Band bottom of a rectangular array of dots and antidots with plane group p2mg

A particle in the infinite continuum has H = −∇²/(4π²) + V. The cell is spanned by perpendicular vectors of lengths 1 and 1.5. With centres in fractional coordinates, V = −15 in discs of radius 0.11 centred at (0.05, 1/4), (0.45, 1/4), (0.55, 3/4) and (0.95, 3/4); V = 15 in discs of radius 0.22 centred at (1/4, 0) and (3/4, 0); and V = 0 elsewhere. Bound its least energy E₀.

Bounds are rounded outwards (lower ones down, upper ones up), and each term in a sum's upper bound is rounded up. Percentage widths come from the printed numbers.

The discs fill f = 4×π×0.11²/1.5 ≈ 0.10137 and 2×π×0.22²/1.5 ≈ 0.202737 of the cell. So ⟨V⟩ ≈ 1.5205, its variance is σ² ≈ 66.112, and −15 ≤ E₀ ≤ 1.53. Wave vectors are listed in the reciprocal basis, so exp(2πi G·r) is periodic for integers G = (h, j), and |G|² = h² + (4/9)j². The ground state is periodic, and every wave but the constant has kinetic energy t = |G|² ≥ 4/9. Temple's bound fails, since 4/9 − 15 doesn't exceed ⟨V⟩. Capping all those t at 4/9 lowers H to 4/9 + V minus 4/9 times the projector on the constant. So E is a lower bound if 4/9 + V − E is positive, with harmonic mean at least 4/9. At E = −14.61 that mean is 1/(0.10137/(4/9 − 0.39) + 0.202737/(4/9 + 29.61) + 0.695893/(4/9 + 14.61)) ≈ 0.522.

The Fourier coefficients are V(G) = Σ V f F S, where F = 2J₁(x)/x at x = 2π|G| × radius, and S is the mean of exp(−2πi G·r) over the centres. Let w sum |V(G)|² over a set of equivalent G, so that by Parseval the w total σ². Among the first shells, it vanishes for (1, 0) and (1, 2). Off the constant, H ≥ t − 15, so by the Schur complement any E below −131/9 with Σ w/(t − 15 − E) ≤ ⟨V⟩ − E is a lower bound. Try E = −16.67, with F and w calculated from unrounded values:

G | count | t | x | F | S | w | w/(t + 1.67) ≤
(0, 1) | 2 | 4/9 | 0.46, 0.92 | 0.974, 0.898 | 0, 1 | 14.90 | 7.047
(1, 1) | 4 | 13/9 | 0.83, 1.66 | 0.916, 0.692 | −0.309, 0 | 0.7413 | 0.239
(0, 2) | 2 | 16/9 | 0.92, 1.84 | 0.898, 0.631 | −1, 1 | 21.58 | 6.260
(2, 0) | 2 | 4 | 1.38, 2.76 | 0.779, 0.305 | 0.809, −1 | 7.111 | 1.255
(0, 3) | 2 | 4 | 1.38, 2.76 | 0.779, 0.305 | 0, 1 | 1.72 | 0.304
(2, 1) | 4 | 40/9 | 1.46, 2.91 | 0.757, 0.254 | 0, −1 | 2.39 | 0.391

The remaining 17.67, or 27% of σ², has t ≥ 5 and adds at most 2.650. The total, 18.146, is under ⟨V⟩ − E ≥ 18.190, so E₀ ≥ −16.67, which is worse than −14.61, and even than min V.

Now keep all waves below t = Λ, and write [g] for a function's matrix in them. Schur's bound subtracts ([V²] − [V]²)/(Λ − 15 − E) from [V]. Capping the kinetic energy at Λ replaces [V] by [1/(Λ + V − E)]⁻¹ − Λ + E, since a positive g is at least [1/g]⁻¹. Either way, E is a lower bound if t plus that matrix has no eigenvalue below E.

waves | Λ | Ritz (upper) | Schur | capped | width/(⟨V⟩ − E₀) | time
1 | 4/9 | 1.53 | −17.96 | −14.61 | 155% | 5 ms
9 | 16/9 | −2.67 | −17.44 | −13.52 | 104% | 8 ms
27 | 52/9 | −5.55 | −15.67 | −11.16 | 54% | 12 ms
65 | 136/9 | −8.18 | −11.27 | −9.51 | 13% | 19 ms
199 | 388/9 | −8.83 | −9.09 | −9.05 | 2.1% | 80 ms
599 | 128 | −8.891 | −8.936 | −8.933 | 0.40% | 0.9 s

So −8.933 ≤ E₀ ≤ −8.891. The table's percentages take ⟨V⟩ − E₀ as 10.4115. From 65 waves on, the width falls about as Λ^−1.6. The Ritz state has kinetic energy 4.0, and 86% and 0.019% of its weight in the two sets of discs, which fill 10% and 20%.

Second-order perturbation theory has Σw/t ≈ 33.525 + 0.513 + 12.139 + 1.778 + 0.430 + 0.538, plus at most 3.534. Its energy, in [−50.94, −47.40], is provably too low.

At other strengths:

V scaled by | ⟨V⟩ | capped, one wave | E₀ from 199 waves
−1 | −1.52 | −14.65 | [−12.981, −12.933]
0.25 | 0.38 | −3.36 | [−0.773, −0.756]
1 | 1.52 | −14.61 | [−9.05, −8.83]
4 | 6.08 | −59.61 | [−52.10, −51.16]